Effective mass along ∇z from the ground state's density, in a tetragonal lattice with space group P4₂cm

In the infinite continuum, H = −∇² + (∇²√ρ)/√ρ has ground state √ρ, where

ρ = 1 − 0.25 C₁ − 0.5 C₂ − 0.25 C₃
C₁ = cos x + cos y
C₂ = sin x sin y cos z
C₃ = sin 2z

The coordinates are the phases of the reciprocal basis vectors, in which ∇² = ∂x² + ∂y² + 0.75∂z². For small k along ∇z the lowest band is φ|k|². Bound φ = m/m*, which is also a mean-field condensate's superfluid fraction at this density.

Bounds are rounded outwards (lower ones down, upper ones up). Percentages come from the printed numbers.

For periodic u, the state √ρ exp(iκ(z + u)) has energy κ²J, where J = ⟨ρ|∇(z + u)|²⟩ is a mean over the cell. The best u is exact to order κ², so φ = min J/0.75. Subdividing the cell proves 0.2 ≤ ρ ≤ 1.8, so φ ≥ 0.2. By Cauchy–Schwarz, any conserved current also gives a lower bound. A uniform one gives φ ≥ 1/⟨1/ρ⟩ ≥ 0.84, and straight streamlines (Leggett) the mean of each line's harmonic mean, φ ≥ 0.92. At fixed z, ρ averages to 1 − 0.25 sin 2z, so the best u(z) gives the harmonic mean of that, φ ≤ 0.969.

Any u has a residual r = ∇·ρ∇(z + u), and correcting it would lower J by exactly ⟨r (−∇·ρ∇)⁻¹ r⟩. Replacing ρ there by its extremes puts the minimum between J − R/0.2 and J − R/1.8, where R = ⟨r (−∇²)⁻¹ r⟩. These ten waves are needed, with −∇²f = tf:

wave | t | mean square
f₁ = sin x sin y sin z | 2.75 | 1/8
f₂ = cos 2z | 3 | 1/2
f₃ = sin x sin y cos z | 2.75 | 1/8
f₄ = sin 2z | 3 | 1/2
f₅ = cos x cos 2z + cos y cos 2z | 4 | 1/2
f₆ = sin 2x sin y sin z + sin x sin 2y sin z | 5.75 | 1/4
f₇ = cos 2x sin 2z + cos 2y sin 2z | 7 | 1/2
f₈ = sin x sin y cos 3z | 8.75 | 1/8
f₉ = cos 2x cos 2y sin 2z | 11 | 1/8
f₁₀ = sin 4z | 12 | 1/2

∇z·∇C₁ = 0, ∇z·∇C₂ = −0.75 f₁ and ∇z·∇C₃ = 1.5 f₂. So u = 0 has r = 0.375 f₁ − 0.375 f₂ and R = 0.375²×(1/8)/2.75 + 0.375²×(1/2)/3 ≈ 0.02983, giving 0.801 ≤ φ ≤ 0.978, which gains nothing from below. Next vary u in f₁ and f₂.

−∇·(C₁∇f₁) = (15/8) f₆
−∇·(C₂∇f₁) = (3/16) f₄ − (7/16) f₇ + (11/16) f₉
−∇·(C₃∇f₁) = (5/8) f₃ − (17/8) f₈
−∇·(C₁∇f₂) = 3 f₅
−∇·(C₂∇f₂) = (3/4) f₃ + (9/4) f₈
−∇·(C₃∇f₂) = 3 f₁₀

With coefficients c₁ and c₂, J = 0.75 − 0.09375 c₁ + 0.375 c₂ + 0.34375 c₁² + 1.5 c₂². Near its minimum, u = 0.14 f₁ − 0.12 f₂ has J ≈ 0.7202 and
r = −0.01 f₁ − 0.015 f₂ − 0.023125 f₃ + 0.013125 f₄ − 0.09 f₅ + 0.065625 f₆ − 0.030625 f₇ − 0.209375 f₈ + 0.048125 f₉ − 0.09 f₁₀.
Then R ≈ 0.00235 (its largest parts being 43% from f₅, 27% from f₈ and 14% from f₁₀), so 0.944 ≤ φ ≤ 0.959. The best u has the symmetry of ∇z·∇ρ, and all such waves up to a cutoff give:

symmetrized waves in u | J/0.75 ≤ | φ ≥ | φ ≤ | width/(1 − φ) | time
6 with t ≤ 3 | 0.961 | 0.944 | 0.959 | 34% | 1 ms
16 with t ≤ 7 | 0.9582 | 0.9501 | 0.9573 | 16% | 0.9 ms
40 with t ≤ 13 | 0.95626 | 0.95547 | 0.95618 | 1.6% | 10 ms
92 with t ≤ 25 | 0.95609 | 0.95592 | 0.95607 | 0.34% | 3 ms
208 with t ≤ 44 | 0.956034 | 0.956021 | 0.956033 | 0.027% | 13 ms
469 with t ≤ 77 | 0.95602965 | 0.95602907 | 0.95602959 | 0.0012% | 27 ms

So 1.04599272 ≤ m*/m ≤ 1.04599330. Second order in ρ − 1 gives 1 − 0.02983/0.75, which is provably too high, by about 9.5% of 1 − φ. Along ∇x, φ lies in [0.9541, 0.9542], so that direction is heavier.

Changing the modulation gives:

ρ | second order | certified φ
1 − 0.125 C₁ − 0.25 C₂ − 0.125 C₃ | 0.9901 | [0.9898, 0.9899]
1 − 0.5 C₂ − 0.25 C₃ | 0.9602 | [0.9584, 0.9585]
1 − 0.25 C₁ − 0.25 C₃ | 0.9688 | [0.9663, 0.9664]
1 − 0.25 C₁ − 0.5 C₂ | 0.9915 | [0.9910, 0.9911]